Anticommuting sets for the Majorana–Hubbard model on a strip of four triangles

The γᵢ are Hermitian, with γᵢγⱼ + γⱼγᵢ = 2δᵢⱼ, and act on 8 states, of both fermion parities. A string is a Hermitian product such as iγ₁γ₂, and squares to 1. Enclose the lowest eigenvalue E₀ of
  (a) H = iγ₁γ₂ + iγ₁γ₃ + iγ₂γ₃ + iγ₂γ₄ + iγ₃γ₄ + iγ₃γ₅ + iγ₄γ₅ + iγ₄γ₆ + iγ₅γ₆ + γ₁γ₂γ₃γ₄ + γ₁γ₂γ₄γ₅ + γ₂γ₃γ₄γ₆
  (b) H = iγ₁γ₂ − 2iγ₁γ₃ + iγ₂γ₃ − 2iγ₂γ₄ − 2iγ₃γ₄ − 2iγ₃γ₅ + iγ₄γ₅ − 2iγ₄γ₆ + iγ₅γ₆ + γ₁γ₂γ₄γ₅ + 3γ₁γ₃γ₄γ₆ + γ₂γ₃γ₅γ₆

Bounds are rounded outwards (lower ones down, upper ones up). Percentages come from the rounded numbers as printed.

(a) Giving each term its own lowest eigenvalue, E₀ ≥ −12. These terms anticommute:
  iγ₁γ₂ with iγ₁γ₃, iγ₂γ₃, iγ₂γ₄, γ₂γ₃γ₄γ₆
  iγ₁γ₃ with iγ₂γ₃, iγ₃γ₄, iγ₃γ₅, γ₁γ₂γ₄γ₅, γ₂γ₃γ₄γ₆
  iγ₂γ₃ with iγ₂γ₄, iγ₃γ₄, iγ₃γ₅, γ₁γ₂γ₄γ₅
  iγ₂γ₄ with iγ₃γ₄, iγ₄γ₅, iγ₄γ₆
  iγ₃γ₄ with iγ₃γ₅, iγ₄γ₅, iγ₄γ₆, γ₁γ₂γ₄γ₅
  iγ₃γ₅ with iγ₄γ₅, iγ₅γ₆, γ₁γ₂γ₃γ₄, γ₁γ₂γ₄γ₅, γ₂γ₃γ₄γ₆
  iγ₄γ₅ with iγ₄γ₆, iγ₅γ₆, γ₁γ₂γ₃γ₄, γ₂γ₃γ₄γ₆
  iγ₄γ₆ with iγ₅γ₆, γ₁γ₂γ₃γ₄, γ₁γ₂γ₄γ₅
  iγ₅γ₆ with γ₁γ₂γ₄γ₅, γ₂γ₃γ₄γ₆
  γ₁γ₂γ₃γ₄ with γ₁γ₂γ₄γ₅, γ₂γ₃γ₄γ₆
A sum Σ aP of mutually anticommuting strings squares to Σ a², so it is at least −√(Σ a²). Splitting the terms into such groups,
  iγ₁γ₂ + iγ₂γ₄ ≥ −√(1 + 1) = −√2
  iγ₁γ₃ + iγ₂γ₃ + iγ₃γ₄ + iγ₃γ₅ + γ₁γ₂γ₄γ₅ ≥ −√(1 + 1 + 1 + 1 + 1) = −√5
  γ₁γ₂γ₃γ₄ + iγ₄γ₅ + iγ₄γ₆ ≥ −√(1 + 1 + 1) = −√3
  γ₂γ₃γ₄γ₆ + iγ₅γ₆ ≥ −√(1 + 1) = −√2
and E₀ ≥ −2√2 − √3 − √5 ≥ −6.7966.

Putting a = ⟨P⟩ gives Σ⟨P⟩² ≤ 1 on any such set. These inequalities can be added with weights, even where the sets overlap. The weighted sets
  2 × {iγ₁γ₂, iγ₂γ₃, iγ₂γ₄}
  3 × {iγ₁γ₃, iγ₂γ₃, iγ₃γ₄, iγ₃γ₅, γ₁γ₂γ₄γ₅}
  2 × {iγ₂γ₄, iγ₃γ₄, iγ₄γ₅, iγ₄γ₆}
  2 × {iγ₄γ₆, γ₁γ₂γ₃γ₄, γ₁γ₂γ₄γ₅}
  1 × {iγ₁γ₂, iγ₁γ₃, γ₂γ₃γ₄γ₆}
  1 × {iγ₃γ₅, iγ₄γ₅, γ₁γ₂γ₃γ₄, γ₂γ₃γ₄γ₆}
  3 × {iγ₃γ₅, iγ₄γ₅, iγ₅γ₆, γ₂γ₃γ₄γ₆}
add up to 3⟨iγ₁γ₂⟩² + 4⟨iγ₁γ₃⟩² + 5⟨iγ₂γ₃⟩² + 4⟨iγ₂γ₄⟩² + 5⟨iγ₃γ₄⟩² + 7⟨iγ₃γ₅⟩² + 6⟨iγ₄γ₅⟩² + 4⟨iγ₄γ₆⟩² + 3⟨iγ₅γ₆⟩² + 3⟨γ₁γ₂γ₃γ₄⟩² + 5⟨γ₁γ₂γ₄γ₅⟩² + 5⟨γ₂γ₃γ₄γ₆⟩² ≤ 14. By Cauchy–Schwarz, with each squared coupling divided by its coefficient in that sum,
  ⟨H⟩² ≤ 14·(1/3 + 1/4 + 1/5 + 1/4 + 1/5 + 1/7 + 1/6 + 1/4 + 1/3 + 1/3 + 1/5 + 1/5) = 1201/30,
so E₀ ≥ −6.3272.

For an upper bound, start from the state with iγ₂γ₄ = iγ₁γ₅ = −1, iγ₃γ₆ = 1. With c = cos θ and s = sin θ, U = exp(iθG/2) has U†PU = cP + i·sPG if P anticommutes with G. Apply U in turn for
  G = iγ₁γ₄, c₁ = 21/29, s₁ = 20/29
  G = γ₁γ₂γ₅γ₆, c₂ = 21/29, s₂ = 20/29
  G = iγ₂γ₃, c₃ = 15/17, s₃ = 8/17
Only products of the fixed strings have nonzero means in the starting state, so ⟨iγ₁γ₂⟩ = −s₁c₃ = −300/493, ⟨iγ₁γ₃⟩ = −s₁s₃ = −160/493, ⟨iγ₂γ₃⟩ = −c₁s₂ = −420/841, ⟨iγ₂γ₄⟩ = −c₁c₂c₃ = −6615/14297, ⟨iγ₃γ₄⟩ = −c₁c₂s₃ = −3528/14297, ⟨iγ₃γ₅⟩ = −s₁s₂c₃ = −6000/14297, ⟨iγ₄γ₅⟩ = −s₁c₂ = −420/841, ⟨iγ₄γ₆⟩ = −s₂ = −20/29, ⟨iγ₅γ₆⟩ = ⟨γ₁γ₂γ₃γ₄⟩ = 0, ⟨γ₁γ₂γ₄γ₅⟩ = −c₂c₃ = −315/493, ⟨γ₂γ₃γ₄γ₆⟩ = −c₁ = −21/29. This gives ⟨H⟩ = −300/493 − 160/493 − 420/841 − 6615/14297 − 3528/14297 − 6000/14297 − 420/841 − 20/29 − 315/493 − 21/29 ≤ −5.1137.

Hence −6.3272 ≤ E₀ ≤ −5.1137, a gap of 24% of the trial energy's depth below the spectrum's mean (at 0). Numerically (uncertified) E₀ ≈ −5.1231, so the lower bound has over 99% of the slack. In the numerical ground state the sets have Σ⟨P⟩² ≈ 0.84, 1.00, 1.00, 0.88, 1.00, 0.96, 0.96. Equality in the bound would need, among other things, ⟨iγ₅γ₆⟩ ≈ −0.74, ⟨γ₁γ₂γ₃γ₄⟩ ≈ −0.74 and ⟨iγ₁γ₃⟩ ≈ −0.55, where that state has 0.03, −0.03 and −0.30.

(b) Term by term, E₀ ≥ −19. These terms anticommute:
  iγ₁γ₂ with iγ₁γ₃, iγ₂γ₃, iγ₂γ₄, γ₁γ₃γ₄γ₆, γ₂γ₃γ₅γ₆
  iγ₁γ₃ with iγ₂γ₃, iγ₃γ₄, iγ₃γ₅, γ₁γ₂γ₄γ₅, γ₂γ₃γ₅γ₆
  iγ₂γ₃ with iγ₂γ₄, iγ₃γ₄, iγ₃γ₅, γ₁γ₂γ₄γ₅, γ₁γ₃γ₄γ₆
  iγ₂γ₄ with iγ₃γ₄, iγ₄γ₅, iγ₄γ₆, γ₁γ₃γ₄γ₆, γ₂γ₃γ₅γ₆
  iγ₃γ₄ with iγ₃γ₅, iγ₄γ₅, iγ₄γ₆, γ₁γ₂γ₄γ₅, γ₂γ₃γ₅γ₆
  iγ₃γ₅ with iγ₄γ₅, iγ₅γ₆, γ₁γ₂γ₄γ₅, γ₁γ₃γ₄γ₆
  iγ₄γ₅ with iγ₄γ₆, iγ₅γ₆, γ₁γ₃γ₄γ₆, γ₂γ₃γ₅γ₆
  iγ₄γ₆ with iγ₅γ₆, γ₁γ₂γ₄γ₅, γ₂γ₃γ₅γ₆
  iγ₅γ₆ with γ₁γ₂γ₄γ₅, γ₁γ₃γ₄γ₆
Grouping the terms,
  −2iγ₁γ₃ + iγ₂γ₃ + γ₁γ₂γ₄γ₅ ≥ −√(4 + 1 + 1) = −√6
  −2iγ₂γ₄ − 2iγ₃γ₄ − 2iγ₄γ₆ + γ₂γ₃γ₅γ₆ ≥ −√(4 + 4 + 4 + 1) = −√13
  −2iγ₃γ₅ + iγ₄γ₅ + 3γ₁γ₃γ₄γ₆ + iγ₅γ₆ ≥ −√(4 + 1 + 9 + 1) = −√15
  iγ₁γ₂ ≥ −1
and E₀ ≥ −1 − √6 − √13 − √15 ≥ −10.9281.

The weighted sets
  4 × {iγ₁γ₃, iγ₂γ₃, iγ₃γ₄, iγ₃γ₅, γ₁γ₂γ₄γ₅}
  3 × {iγ₁γ₂, iγ₂γ₃, iγ₂γ₄, γ₁γ₃γ₄γ₆}
  3 × {iγ₃γ₅, iγ₄γ₅, iγ₅γ₆, γ₁γ₃γ₄γ₆}
  4 × {iγ₂γ₄, iγ₃γ₄, iγ₄γ₅, iγ₄γ₆, γ₂γ₃γ₅γ₆}
add up to 3⟨iγ₁γ₂⟩² + 4⟨iγ₁γ₃⟩² + 7⟨iγ₂γ₃⟩² + 7⟨iγ₂γ₄⟩² + 8⟨iγ₃γ₄⟩² + 7⟨iγ₃γ₅⟩² + 7⟨iγ₄γ₅⟩² + 4⟨iγ₄γ₆⟩² + 3⟨iγ₅γ₆⟩² + 4⟨γ₁γ₂γ₄γ₅⟩² + 6⟨γ₁γ₃γ₄γ₆⟩² + 4⟨γ₂γ₃γ₅γ₆⟩² ≤ 14. By Cauchy–Schwarz,
  ⟨H⟩² ≤ 14·(1/3 + 4/4 + 1/7 + 4/7 + 4/8 + 4/7 + 1/7 + 4/4 + 1/3 + 1/4 + 9/6 + 1/4) = 277/3,
so E₀ ≥ −9.6091.

For an upper bound, start from the state with iγ₁γ₃ = iγ₂γ₄ = 1, iγ₅γ₆ = −1. Apply U in turn for
  G = iγ₄γ₅, c₁ = 3/5, s₁ = 4/5
  G = iγ₂γ₃, c₂ = 4/5, s₂ = 3/5
  G = γ₁γ₂γ₄γ₆, c₃ = 24/25, s₃ = 7/25
Then ⟨iγ₁γ₂⟩ = −s₂ = −3/5, ⟨iγ₁γ₃⟩ = c₂c₃ = 96/125, ⟨iγ₂γ₃⟩ = −s₁c₂s₃ = −112/625, ⟨iγ₂γ₄⟩ = c₁c₂ = 12/25, ⟨iγ₃γ₄⟩ = c₁s₂c₃ = 216/625, ⟨iγ₃γ₅⟩ = s₁s₂ = 12/25, ⟨iγ₄γ₅⟩ = −c₁s₂s₃ = −63/625, ⟨iγ₄γ₆⟩ = s₁ = 4/5, ⟨iγ₅γ₆⟩ = −c₁c₃ = −72/125, ⟨γ₁γ₂γ₄γ₅⟩ = −c₁s₃ = −21/125, ⟨γ₁γ₃γ₄γ₆⟩ = −s₁c₂c₃ = −384/625, ⟨γ₂γ₃γ₅γ₆⟩ = 0. This gives ⟨H⟩ = −3/5 − 2·(96/125) − 112/625 − 2·(12/25) − 2·(216/625) − 2·(12/25) − 63/625 − 2·(4/5) − 72/125 − 21/125 + 3·(−384/625) = −9.2144.

Hence −9.6091 ≤ E₀ ≤ −9.2144, a gap of 4.3% of the trial energy's depth below the spectrum's mean (at 0). Numerically E₀ ≈ −9.3515, so the lower bound has 65% of the slack. In the ground state the sets have Σ⟨P⟩² ≈ 1.00, 0.97, 0.97, 1.00. Equality in the bound would need, among other things, ⟨γ₁γ₂γ₄γ₅⟩ ≈ −0.36, ⟨γ₂γ₃γ₅γ₆⟩ ≈ −0.36 and ⟨γ₁γ₃γ₄γ₆⟩ ≈ −0.73, where that state has −0.12, −0.12 and −0.66.